The electron repulsion of hydrogen sulfide from energy bounds alone

Hydrogen sulfide, H₂S, lies in the yz plane, with z pointing from S along the bisector of its two equal bonds. It has S–H = 1.35 Å and ∠HSH = 92°. Ĥ is the Coulomb Hamiltonian of 8 electrons (10 more are frozen) in 9 orbitals: 4a₁² 2b₂² 5a₁² 2b₁² of Hartree–Fock (RHF) in cc-pVDZ, and the span of their 5 most occupied MP2 natural virtuals. Its rounded integrals define a finite-basis problem, not the continuum one. Energies are in mEh, with totals counted from E(RHF) = −398.694 Eh. The Fock levels are 4a₁ −976 (73% on S), 2b₂ −581 (52% on H), 5a₁ −495 (79% on S), 2b₁ −380 (100% on S), 3b₂ 331 (55% on S), 6a₁ 478, 7a₁ 712, 1a₂ 777 and 3b₁ 778. Percentages are uncertified weights of orbitals on sets of like atoms and, below, of vectors in excitations i → a of the RHF determinant (only the largest are listed).

ψ is the lowest of 1380 ¹A₁ states (in C₂v), and A is the electron repulsion, Σ1/r_ij over pairs of the 8 active electrons (in Eh). Operators are projected on these states. Enclose ⟨A⟩ in ψ from the concavity of the lowest energy of Ĥ + λA, using a sharp floor under the second level and these trial states, found anew at each λ in fixed orbitals: configuration interaction with at most a given number of unpaired electrons, the seniority. Bounds are rounded outwards. Widths are taken from the printed bounds; other table entries, intermediate steps and diagnostics use unrounded values.

As exceptions, the worked example's bounds on ⟨A⟩, its δ, each λ* and ratios quoted in the text come from the printed numbers. The Ritz bound U is rounded up, and Temple's L down.

The RHF value is 11.3. A's spectrum lies between A₋ = 10.32 and A₊ = 14.56. With ψ as a trial state, the lowest ¹A₁ level of Ĥ + λ(A − 11.26) obeys E₀(λ) ≤ E₀(0) + λ(⟨A⟩ − 11.26). So ⟨A⟩ is enclosed by a Ritz bound U ≥ E₀(0) and Temple's L = E − σ²/(β − E) ≤ E₀(±λ), where E and σ are a trial state's mean energy and spread. β is the second level (at λ = 0, 61% 2b₂ → 3b₂) rounded down, and is proved by an untimed Cholesky factorization after lifting the lowest state. λ is in mEh per Eh.

Seniority 4 (1006 functions) has U = −86.97. At λ = 100, L = −102.393 − 54.352²/(486 + 102.393) ≈ −107.42, so ⟨A⟩ ≥ 11.26 + (−107.42 + 86.97)/100 ≈ 11.05. At λ = −100, L = −76.536 − 36.048²/(497 + 76.536) ≈ −78.81, so ⟨A⟩ ≤ 11.26 + (−86.97 + 78.81)/100 ≈ 11.18.
λ | E | σ | β | L | ⟨A⟩
−500 | −101.20 | 39.0 | 436 | −104.04 | ≤ 11.30
−200 | −71.75 | 34.2 | 492 | −73.84 | ≤ 11.20
−100 | −76.54 | 36.0 | 497 | −78.81 | ≤ 11.18
−50 | −81.10 | 38.9 | 496 | −83.73 | ≤ 11.20
−20 | −84.47 | 41.3 | 495 | −87.42 | ≤ 11.29
0 | −86.98 | 43.1 | 494 | −90.18 | –
20 | −89.68 | 45.1 | 493 | −93.17 | ≥ 10.95
50 | −94.10 | 48.3 | 491 | −98.09 | ≥ 11.03
100 | −102.39 | 54.4 | 486 | −107.42 | ≥ 11.05
200 | −122.25 | 68.2 | 472 | −130.08 | ≥ 11.04
500 | −204.50 | 116 | 404 | −226.68 | ≥ 10.98

Summed over excited states, the uncertified curvature −E₀″(0) is χ = 2×0.129²/656 (56% 5a₁ → 6a₁) + 2×0.232²/952 (41% 4a₁ → 6a₁) + 2×0.277²/992 (46% 5a₁ → 7a₁) + 2×0.123²/1118 (40% 2b₂² → 3b₂²) + … ≈ 0.000516. If the uncertainty δ = U − L(0) = 3.21 and χ stayed constant, ±λ would give a width of 2δ/λ + χλ, which is least, 0.12, at λ* = √(6.42/0.000516) ≈ 110. Of the actual 0.13, rounding aside, about 48% comes from the errors of L, 42% from curvature and the rest from the error of U. Upper bounds E cannot replace L: doing so at λ = ±5 would claim [11.1285, 11.1310], and miss the true 11.1271.

For each trial space, trying round λ in a range set by λ*, the excitation gap and A's spread, and with the width in units of 0.132, the distance from RHF's 11.259 to the uncertified true 11.127:
trial | dimension | ms each | δ | λ* | best λ tried | lower | upper | width
RHF | 1 | <0.1 | 330 | 1100 | ±500 | A₋ | 11.8 | 11
seniority 0 | 126 | 1 | 170 | 810 | ±500 | A₋ | 11.7 | 10
seniority 2 | 406 | 12 | 150 | 760 | 1000, −500 | 10.52 | 11.43 | 6.9
seniority 4 | 1006 | 140 | 3.2 | 110 | ±100 | 11.05 | 11.18 | 0.98
seniority 6 | 1366 | 380 | 0.049 | 14 | ±10 | 11.119 | 11.135 | 0.12

From seniority 4 to seniority 6, δ shrinks 65-fold and the width 8.1-fold. The RHF value, 11.2592, is first excluded by seniority 4, and seniority 6 proves that correlation in this space lowers ⟨A⟩ by 0.124 to 0.141 Eh.

Varying S–H, with new orbitals but λ kept near its best value above, seniority 6 gives:
S–H | RHF value | β − U | δ | λ | lower | upper
1.20 Å | 11.65 | 669 | 0.032 | ±20 | 11.5091 | 11.5160
1.35 Å | 11.26 | 582 | 0.049 | ±10 | 11.119 | 11.135
1.60 Å | 10.7 | 425 | 0.20 | ±20 | 10.527 | 10.578
1.80 Å | 10.32 | 324 | 0.53 | ±20 | 10.105 | 10.199
2.20 Å | 9.72 | 184 | 2.6 | ±50 | 9.37 | 9.60

So ⟨A⟩ falls at each step from 1.20 Å to 2.20 Å.